Onsager's lower bound for Hs²⁺

The hassium ion Hs²⁺ has 106 electrons and a fixed nucleus, with H = Σᵢ(−½∇ᵢ² − 108/rᵢ) + W (continuum, nonrelativistic, atomic units), where W sums 1/rᵢⱼ over 5565 pairs. Bound its lowest energy E by replacing W with a one-electron potential.

Bounds are rounded outwards (lower ones down, upper ones up). Gaps and percentages come from the printed numbers.

The Hartree–Fock determinant [Rn] 5f¹⁴ 6d⁶ ⁵D gives E ≤ −37553. Its repulsion, 13912, is a spherical Hartree energy of 14473 less X = 561 for exchange and self-interaction. Dropping W leaves hydrogenic shells with 2, 8, 18, 32 and 46 electrons, so E ≥ −108²(2/2 + 8/8 + 18/18 + 32/32 + 46/50) ≥ −57387.

Smear each electron into a unit cloud ∝ exp(−|x − xᵢ|²/s²). By Newton's theorem two clouds repel by at most 1/rᵢⱼ, and the 106 clouds minus any screening charge σ have positive Coulomb energy, a square that we drop. If σ is a sum of Gaussians with charges q and radii a,

W ≥ Σᵢu(rᵢ) − D,  u(r) = Σq erf(r/√(a² + s²))/r − 1/(√(2π)s),  D = ΣΣqq′/√(π(a² + a′²)).

The electrons are now independent, so E is at least the sum of the 106 lowest levels of −½∇² − 108/r + u, less D. One Gaussian, with q = 79.2, a = 0.2 and s = 0.051, makes u = 79.2 erf(r/√0.042601)/r − 1/(0.051√(2π)) and D = 79.2²/(0.2√(2π)) ≤ 12512.11. Sturm counts bound the levels from below, per electron: 1s² −5407.72, 2s² −1044.66, 2p⁶ −1041.34, 3s² −276.71, 3p⁶ −270.53, 3d¹⁰ −257.48, 4s² −82.21, 4p⁶ −76.52, 4d¹⁰ −64.21, 4f¹⁴ −43.04, 5s² −42.94, 5p⁶ −40.60, 5d¹⁰ −36.00, 5f¹⁴ −29.32, 6s² −28.71, 6p⁶ −27.57, 6d⁶ −25.35, so E ≥ −27247.30 − 12512.11 ≥ −39760.

Mean radii run from 0.014 to 1.8, so let each electron take, at each r, the allowed s that makes u largest. Each row refits the parameters (the first four rows start from the later ones), and its gap is measured from −37553.

Gaussians in σ | total charge | allowed widths | E ≥ | gap | gap/X | seconds
1 | 79.2 | 0.051 | −39760 | 2207 | 3.93 | 0.5
6 | 105.62 | 0.04 | −38819 | 1266 | 2.26 | 0.5
5 | 105.9 | 0.023, 0.088 | −38352 | 799 | 1.42 | 0.9
6 | 105.8 | 0.018, 0.049, 0.16 | −38225 | 672 | 1.20 | 0.8
1 | 78.1 | all | −39366 | 1813 | 3.23 | 0.3
2 | 94.8 | all | −38301 | 748 | 1.33 | 0.4
3 | 101.8 | all | −38129 | 576 | 1.03 | 0.9
4 | 103.4 | all | −38106 | 553 | 0.986 | 1
5 | 105.7 | all | −38101 | 548 | 0.977 | 2
6 | 105.7 | all | −38100 | 547 | 0.975 | 2

Of the first row's gap, more Gaussians alone remove 43%, free widths alone 18%, and both 75%.

With the single width 0.04, (q, a) = (0.72, 0.035), (3.7, 0.048), (13.1, 0.078), (33.5, 0.19), (36.5, 0.52), (18.1, 1.3) gives D ≤ 13709.26 and, per electron, the lower bounds 1s² −5306.04, 2s² −975.08, 2p⁶ −963.20, 3s² −261.93, 3p⁶ −251.27, 3d¹⁰ −227.16, 4s² −78.02, 4p⁶ −72.20, 4d¹⁰ −60.01, 4f¹⁴ −41.59, 5s² −25.58, 5p⁶ −23.02, 5d¹⁰ −18.08, 6s² −12.43, 5f¹⁴ −11.80, 6p⁶ −11.65, 6d⁶ −10.51, so E ≥ −25109.22 − 13709.26 ≥ −38819.

The last row's (q, a) = (1.5, 0.013), (4.8, 0.034), (13.6, 0.083), (32.2, 0.2), (35.5, 0.52), (18.1, 1.2) gives D ≤ 14371.68 (the unrounded sum of self-energies near 69.0, 270, 889, 2068, 967, 109 and cross terms near 223, 274, 272, 116, 25.5, 821, 860, 369, 81.7, 2282, 1035, 231, 2315, 541, 554). At a few radii, with one term for each Gaussian and the smeared electron's self-energy last, adding the terms as rounded:

r | best s | u(r) | screened charge 108 − ru
0.01 | 0.0099 | 92 + 149 + 183 + 181 + 77 + 17 − 40 = 659 | 101.4
0.03 | 0.016 | 48 + 119 + 174 + 180 + 77 + 17 − 25 = 590 | 90.3
0.1 | 0.034 | 15.0 + 47.8 + 120.4 + 165.6 + 75.9 + 17.0 − 11.7 = 430.0 | 65.0
0.3 | 0.081 | 5.0 + 16.0 + 45.3 + 102.0 + 68.6 + 16.6 − 4.9 = 248.6 | 33.4
1 | 0.29 | 1.50 + 4.80 + 13.60 + 32.20 + 34.88 + 13.54 − 1.38 = 99.14 | 8.9
3 | 1.1 | 0.50 + 1.60 + 4.53 + 10.73 + 11.83 + 5.98 − 0.36 = 34.81 | 3.6

Its lowest levels, beside those of the bare nucleus:

subshell | electrons | −108²/2n² | level ≥ | running sum
1s | 2 | −5832 | −5187.83 | −10375.66
2s | 2 | −1458 | −937.12 | −12249.90
2p | 6 | −1458 | −913.81 | −17732.76
3s | 2 | −648 | −252.10 | −18236.96
3p | 6 | −648 | −239.79 | −19675.70
3d | 10 | −648 | −216.23 | −21838.00
4s | 2 | −365 | −71.02 | −21980.04
4p | 6 | −365 | −64.90 | −22369.44
4d | 10 | −365 | −53.22 | −22901.64
4f | 14 | −365 | −36.68 | −23415.16
5s | 2 | −233 | −17.72 | −23450.60
5p | 6 | −233 | −15.05 | −23540.90
5d | 10 | −233 | −10.14 | −23642.30
5f | 14 | −233 | −3.88 | −23696.62
6s | 2 | −162 | −3.55 | −23703.72
6p | 6 | −162 | −2.68 | −23719.80
6d | 6 | −162 | −1.31 | −23727.66

So E ≥ −23727.66 − 14371.68 ≥ −38100, and the gap of 547 is 1.5% of the upper bound's size and 3.9% of the repulsion. Deleting each Gaussian in turn, without refitting, costs 73, 367, 1486, 3557, 1455 and 129.

Evaluating each step in the determinant splits the gap (uncertified):

source | first row | last row
smearing | 816 | 237
square: clouds about their spherical mean | 485 | 304
square: that mean minus σ | 764 | 2
the rest: orbital relaxation, mesh and rounding | 142 | 4

The hole energy, u minus the potential of σ, stands in for exchange. Per electron:

orbital | ⟨r⟩ | s there | exchange | hole energy | ratio
1s | 0.014 | 0.011 | −38.2 | −58.1 | 1.5
2s | 0.058 | 0.023 | −16.2 | −28.0 | 1.7
2p | 0.049 | 0.021 | −16.2 | −31.1 | 1.9
3s | 0.14 | 0.043 | −8.59 | −15.5 | 1.8
3p | 0.14 | 0.043 | −8.47 | −16.3 | 1.9
3d | 0.12 | 0.038 | −8.35 | −17.3 | 2.1
4s | 0.30 | 0.081 | −4.72 | −8.64 | 1.8
4p | 0.29 | 0.079 | −4.57 | −8.82 | 1.9
4d | 0.29 | 0.079 | −4.32 | −8.95 | 2.1
4f | 0.26 | 0.071 | −3.97 | −9.06 | 2.3
5s | 0.59 | 0.16 | −2.45 | −4.53 | 1.8
5p | 0.60 | 0.16 | −2.30 | −4.46 | 1.9
5d | 0.64 | 0.17 | −2.00 | −4.18 | 2.1
5f | 0.76 | 0.21 | −1.45 | −3.52 | 2.4
6s | 1.3 | 0.40 | −0.886 | −1.86 | 2.1
6p | 1.4 | 0.44 | −0.748 | −1.68 | 2.2
6d | 1.8 | 0.59 | −0.514 | −1.21 | 2.4

Summed over the determinant's electrons, hole energies overshoot exchange by 40, 113, 150, 151, 68 and 12 in shells n = 1, 2, 3, 4, 5 and 6. The gap is 516 times the 6d orbital's binding energy, 1.06, far too coarse for ionization energies.